Building the Kantorovich potential of three electrons on 8 sites of a diamond lattice

A finite lattice model has three electrons, at most one per site. With coordinates in units of 1/√3, the sites are A (1,4,0), B (0,3,1), C (1,2,2), D (0,1,3), E (2,3,3), F (0,5,3), G (1,0,4), H (1,4,4). The screened pair energy 200 exp(−r/3)/r is rounded to w = 143, 71, 55, 40, 34, 25, 21 at squared distances r² = 1, 8/3, 11/3, 16/3, 19/3, 9, 32/3. The mean occupations are ρ = A 0.4, B 0.2, C 0.3, D 0.6, E 0.3, F 0.4, G 0.5, H 0.3. A plan is a mixture of configurations (lists of occupied sites) with these means, and V is the least mean repulsion of any plan. No quantum state with these occupations has less.

The pair energies are
    B   C   D   E  F   G   H
A 143  71  34  55 55  21  40
B     143  71  71 71  34  55
C         143 143 55  71  71
D              71 40 143  55
E                 71  55 143
F                     25 143
G                         40

Given any potential u on the sites, call a configuration's repulsion minus its sum of u its net energy. If c is the lowest of the 56 net energies, averaging gives V ≥ c + Σ u_i ρ_i. Start from the Hartree potential Σ_{j≠i} w_ij ρ_j, rounded: u = A 131, B 226, C 265, D 196, E 221, F 153, G 161, H 201. The lowest is BGH, with c = 129 − 226 − 161 − 201 = −459, so V ≥ −459 + 563 = 104.

If every lowest configuration has at most k electrons in a set S, but ρ(S) > k, raising u on S by δ gains δ(ρ(S) − k), until a fuller configuration ties. Each step scans many sets for an S with a large gain. It lists the configurations that are lowest, then one that ties with them soonest and its present net energy.
1. S = ADG has ρ = 1.5 but gets 1 from BGH. ADH has 2 there, at 129 − 131 − 196 − 201 = −399, so δ = 60. Now u = (191, 226, 265, 256, 221, 153, 221, 201), c = −519, V ≥ 134.
2. S = DFG has ρ = 1.5 but gets 1 from ADH, BGH. CFG has 2 there, at 151 − 265 − 153 − 221 = −488, so δ = 31. Now u = (191, 226, 265, 287, 221, 184, 252, 201), c = −550, V ≥ 149.5.
3. S = BDEF has ρ = 1.5 but gets 1 from ADH, BGH, CFG. ADE has 2 there, at 160 − 191 − 287 − 221 = −539, so δ = 11. Now u = (191, 237, 265, 298, 232, 195, 252, 201), c = −561, V ≥ 155.
4. S = DG has ρ = 1.1 but gets 1 from ADE, ADH, BEG, BGH, CFG. ADG has 2 there, at 198 − 191 − 298 − 252 = −543, so δ = 18. Now u = (191, 237, 265, 316, 232, 195, 270, 201), c = −579, V ≥ 156.8.
5. S = BDF has ρ = 1.2 but gets 1 from ADE, ADG, ADH, BEG, BGH, CFG. BDG has 2 there, at 248 − 237 − 316 − 270 = −575, so δ = 4. Now u = (191, 241, 265, 320, 232, 199, 270, 201), c = −583, V ≥ 157.6.
6. S = DEFGH has ρ = 2.1 but gets 2 from ADE, ADG, ADH, BDG, BEG, BGH, CFG. DFG has 3 there, at 208 − 320 − 199 − 270 = −581, so δ = 2. Now u = (191, 241, 265, 322, 234, 201, 272, 203), c = −587, V ≥ 157.8.
7. S = BCDEFH has ρ = 2.1 but gets at most 2 from ADE, ADG, ADH, BDG, BEG, BGH, CFG, DFG. BDH has 3 there, at 181 − 241 − 322 − 203 = −585, so δ = 2. Now u = (191, 243, 267, 324, 236, 203, 272, 205), c = −591, V ≥ 158.

The lowest configurations can now be mixed into ρ, and such a plan attains the bound:
probability | configuration | repulsion | sum of u
0.3 | CFG | 55 + 71 + 25 = 151 | 742
0.2 | ADE | 34 + 55 + 71 = 160 | 751
0.2 | ADH | 34 + 40 + 55 = 129 | 720
0.1 | BDH | 71 + 55 + 55 = 181 | 772
0.1 | BEG | 71 + 34 + 55 = 160 | 751
0.1 | DFG | 40 + 143 + 25 = 208 | 799
Hence V = 0.3·151 + 0.2·160 + 0.2·129 + 0.1·181 + 0.1·160 + 0.1·208 = 158, which is 123.49 below the mean field, Σ_{i<j} w_ij ρ_i ρ_j = 281.49. Relative to that 123.49, the gap was 44% initially, 6.9% after step 2, 0.97% after step 4 and 0.16% after step 6.

Since c doesn't depend on ρ, the same u is a tangent bound for every other density:
charge moved | tangent bound | exact | an optimal plan
0.1 from B to A | 158 − 0.1·52 = 152.8 | 152.8 | 0.3 ADH + 0.3 CFG + 0.2 ADE + 0.1 BEG + 0.1 DFG
0.1 from E to A | 158 − 0.1·45 = 153.5 | 153.7 | 0.3 ADH + 0.3 CFG + 0.1 ADE + 0.1 ADF + 0.1 BDG + 0.1 BEG
0.4 from G to E | 158 − 0.4·36 = 143.6 | 180.7 | 0.4 DEF + 0.3 ACH + 0.1 ADE + 0.1 BDE + 0.1 BEG
0.5 from G to A | 158 − 0.5·81 = 117.5 | 170 | 0.3 ACF + 0.3 ADE + 0.1 ABH + 0.1 ADF + 0.1 ADH + 0.1 BDH